Temple and Lehmann bounds for a donor with a Gaussian central cell in the d wave

In the continuum in three dimensions, H = −½∇² + V(r) in atomic units, with V(r) = −1/r − 2e^(−4r²). Bound the lowest level E with ℓ = 2, using N-term polynomials in r times r³ e^(−0.35r) or in r² times r³ e^(−0.015r²) as reduced radial functions. Errors are relative to the binding energy.

Bounds are rounded outwards (lower ones down, upper ones up), and Temple's parameter ρ is rounded down. Errors and the gap come from the printed numbers.

Temple's bound, E ≥ ⟨H⟩ − σ²/(ρ − ⟨H⟩) with σ² = ⟨H²⟩ − ⟨H⟩², follows from (H − E)(H − ρ) ≥ 0. It needs a ρ above ⟨H⟩ and no higher than the rest of this sector's spectrum. Interval arithmetic shows V + 3/r² ≥ −0.02873 + 0.0044598762/sinh²(0.078r) − 0.0919304568 sech²(0.078r). That Pöschl–Teller potential, a constant plus ½[α²s(s − 1)/sinh²(αr) − α²b(b + 1) sech²(αr)] with α = 0.078, s = 1.81 and b = 5.02, adds ½[−α²(b − s − 2n)²] to that constant for n nodes. It therefore has its second level at −0.02873 + ½[−(0.078·1.21)²] ≈ −0.03318, so take ρ = −0.034. For reference, node counting gives −0.0555567568 < E < −0.0555567567. The tables give the N-term Ritz upper bound, that state's variance and Temple bound, and Lehmann's lower bound. Brackets give errors from the middle of the node count's interval.

For u = r³ e^(−0.35r), Hu/u = 0.05/r − 0.06125 − 2e^(−4r²). ⟨1/r⟩ = 7/60 ≈ 0.11666667 and ⟨e^(−4r²)⟩ ≈ 8.0085561×10⁻⁷, so ⟨H⟩ ≈ −0.055418268. The square is 0.0025/r² − 0.006125/r + 0.0037515625 − 0.2e^(−4r²)/r + 0.245e^(−4r²) + 4e^(−8r²), so ⟨H²⟩ ≈ 0.000040833 − 0.000714583 + 0.003751563 − 0.000000203 + 0.000000196 + 0.000000338 ≈ 0.003078144 and σ² ≈ 6.960×10⁻⁶. Temple subtracts (6.960×10⁻⁶)/0.02142 ≈ 0.0003249.
With u normalized and ru added, the matrices of 1, H and H² are S ≈ [[1, 10], [10, 114.286]], H ≈ [[−0.0554183, −0.562501], [−0.562501, −6]] and G ≈ [[0.00307814, 0.0312797], [0.0312797, 0.333259]]. From the unrounded entries, Ritz's equation is λ² + 0.0758443045λ + 0.00112713150 ≈ 0. Lehmann's bound, the best Temple bound in the span, is the root below ρ of det(G − ρH − λ(H − ρS)), here λ² + 0.0274855633λ − 0.00156057221 ≈ 0.
N | Ritz | its σ² | its Temple bound | Lehmann
1 | −0.055418 (0.25%) | 6.96×10⁻⁶ | −0.05575 (0.35%) | −0.05575 (0.35%)
2 | −0.05555615 (0.0011%) | 3.13×10⁻⁷ | −0.055571 (0.026%) | −0.055570 (0.024%)
3 | −0.055556727 (0.000054%) | 2.435×10⁻⁷ | −0.055569 (0.022%) | −0.055568 (0.020%)
4 | −0.055556728 (0.000052%) | 2.44×10⁻⁷ | −0.055569 (0.022%) | −0.055568 (0.020%)
6 | −0.055556729 (0.000050%) | 2.40×10⁻⁷ | −0.055568 (0.020%) | −0.055568 (0.020%)
8 | −0.055556731 (0.000046%) | 2.30×10⁻⁷ | −0.055568 (0.020%) | −0.0555665 (0.018%)
At N = 8 (1.3 s), the Ritz state's innermost 1% of probability carries over 99% of σ², and its outermost 1% carries under 1%. The node count's ρ = −0.0313 would take Lehmann's bound to −0.0555647 (0.014%).

For u = r³ e^(−0.015r²), Hu/u = −1/r + 0.105 − 0.00045r² − 2e^(−4r²). ⟨1/r⟩ = 8√3/(75√π) ≈ 0.1042352, ⟨r²⟩ = 350/3 ≈ 116.6667 and ⟨e^(−4r²)⟩ = 27√1209/26376683281 ≈ 3.559236×10⁻⁸, so ⟨H⟩ ≈ −0.0517353. The square is 1/r² − 0.21/r + 0.011025 + 0.0009r − 0.0000945r² + 0.0000002025r⁴ + 4e^(−4r²)/r − 0.42e^(−4r²) + 0.0018r²e^(−4r²) + 4e^(−8r²), so ⟨H²⟩ ≈ 0.01200000 − 0.02188939 + 0.01102500 + 0.00938117 − 0.01102500 + 0.00354375 + 0.00000017 − 0.00000001 + 6×10⁻¹¹ + 0.00000001 ≈ 0.0030357 and σ² ≈ 0.0003592. Temple subtracts 0.0003592/0.01774 ≈ 0.02025.
Adding r²u gives S ≈ [[1, 116.667], [116.667, 17500]], H ≈ [[−0.0517353, −6.04852], [−6.04852, −762.719]] and G ≈ [[0.0030357, 0.343306], [0.343306, 42.9471]]. From the unrounded entries, Ritz's equation is λ² + 0.0660254λ + 0.000739259 ≈ 0. Lehmann's is λ² + 0.0421288λ − 0.00203971 ≈ 0.
N | Ritz | its σ² | its Temple bound | Lehmann
1 | −0.0517 (6.9%) | 0.000359 | −0.0720 (30%) | −0.0720 (30%)
2 | −0.0517 (6.9%) | 0.000357 | −0.0719 (29%) | −0.0709 (28%)
3 | −0.0544 (2.1%) | 0.0002143 | −0.0650 (17%) | −0.0617 (11%)
4 | −0.0545 (1.9%) | 0.000212 | −0.0649 (17%) | −0.0617 (11%)
6 | −0.05512 (0.79%) | 0.000147 | −0.0621 (12%) | −0.0593 (6.7%)
8 | −0.05533 (0.41%) | 0.000107 | −0.0604 (8.7%) | −0.0582 (4.8%)
At N = 8 (60 ms), the Ritz state's innermost 1% of probability carries 68% of σ², and its outermost 1% carries 3%.

With ρ = −0.034, the tables give at best −0.0555665 ≤ E ≤ −0.055556731, a gap of 0.018%.